Ten s and d bosons between the U(5) and SU(3) limits: the lowest L = 2 level

In the interacting boson model of a nucleus, ten bosons occupy one s and five d states. With n_d the number of d bosons, d̃_m = (−1)^m d_(−m) and T_k = [d† × d̃] coupled to rank k,
H = 20 n_d − Q·Q − 2 T₃·T₃, Q = d†s + s†d̃ − (√7/2) T₂,
in units of the quadrupole strength. Bound E, the lowest energy with angular momentum L = 2.

After allowing for any numerical error, bounds are rounded outwards (lower ones down, upper ones up), and gaps come from the printed numbers. In the pair matrices, diagonal elements are rounded down, and the others away from zero.

Q is a generator of SU(3), and Q·Q = C/2 − 3L(L + 1)/8, with the Casimir C = λ² + μ² + λμ + 3λ + 3μ. Also T₃·T₃ = τ(τ + 3)/2 − L(L + 1)/10, with τ the d bosons' seniority. So at L = 2, H = f − 0.5 C, with f = 20 n_d − τ(τ + 3) + 3.45, and E is at least the sum of the parts' minima. This L allows τ = 1, 2, 4, 5, 7, … with n_d = τ, τ + 2, …, and f is least at n_d = 1, τ = 1. With C ≤ 20·23 (at λ = 20, μ = 0), E ≥ 19.45 − 230 ≥ −210.55.

H is also a sum over 45 pairs, once one-body terms are shared among 9 partners. On the pair states (s², d²) of spin 0, (sd, d²) of spin 2 and d² of spin 4, the pair Hamiltonian, rounded so that its lowest eigenvalues can only fall, is [−1.1112, −4.4722; −4.4722, 5.3111], [−0.95, 3.7417; 3.7417, 0.7611] and 1.8111, with lowest eigenvalues ≥ −3.4057, −3.9328 and 1.8111. So E ≥ 45·(−3.9328) ≥ −176.98. Fixing ⟨L·L⟩ = 6 gives −149.37. That optimum is no state, since its unrounded moments give Var(n_d) ≈ −9.0.

Squares of one-body operators can't be negative, so they can be subtracted from H first, as can any multiple of L·L − 6, which vanishes in this sector. The best choice, rounded, is O₁†·O₁ + 0.444 (L·L − 6), with O₁ = −0.1 d†s − 0.46 s†d̃ − 0.71 (√7/2) T₂. The pair matrices become [−1.0631, −4.6779; −4.6779, 8.0989], [−1.5355, 2.9979; 2.9979, 3.0273] and −3.0209, with lowest eigenvalues ≥ −3.0295, −3.0214 and −3.0209. So E ≥ 45·(−3.0295) ≥ −136.33. Unrounded, the bound is −136.07. Reoptimized, it falls to −142.72 without the squares of rank 2, while any other one kind can be left out to these digits.

The lowest L = 2 states of the three symmetry limits, and diagonalization (189 states), give upper bounds. The relaxations' moments are uncertified.
source | bound on E | ⟨n_d⟩ | ⟨n_d²⟩ | ⟨Q·Q⟩ | ⟨T₃·T₃⟩
U(5) vibrator | ≤ −48.54 | 1.00 | 1.00 | 65.75 | 1.40
O(6) γ-soft rotor | ≤ −73.25 | 4.27 | 20.96 | 155.91 | 1.40
SU(3) rotor | ≤ −113.39 | 6.37 | 42.96 | 227.75 | 6.51
diagonalization | ≤ −129.50 | 4.66 | 24.50 | 210.93 | 5.90
with squares (30 ms) | ≥ −136.07 | 5.00 | 28.06 | 214.55 | 10.76
pairs and L·L (20 ms) | ≥ −149.37 | 6.45 | 32.56 | 227.67 | 25.35
So −136.07 ≤ E ≤ −129.50, with the lower bound from the unrounded squares, which aren't printed. Relative to the quadrupole energy 210.93, the gaps are 38% for the separate Casimirs, 9.4% for pairs with ⟨L·L⟩ fixed and 3.1% with squares.

Two lower bounds and the upper bound, for even L up to 8:
L | Casimirs | with squares | E ≤
0 | −230.00 | −138.72 | −132.18
2 | −210.55 | −136.07 | −129.50
4 | −188.50 | −129.80 | −123.20
6 | −163.85 | −119.77 | −113.20
8 | −136.60 | −105.84 | −99.34
E(2) − E(0) lies between −3.89 and 9.22, so these bounds don't order the two.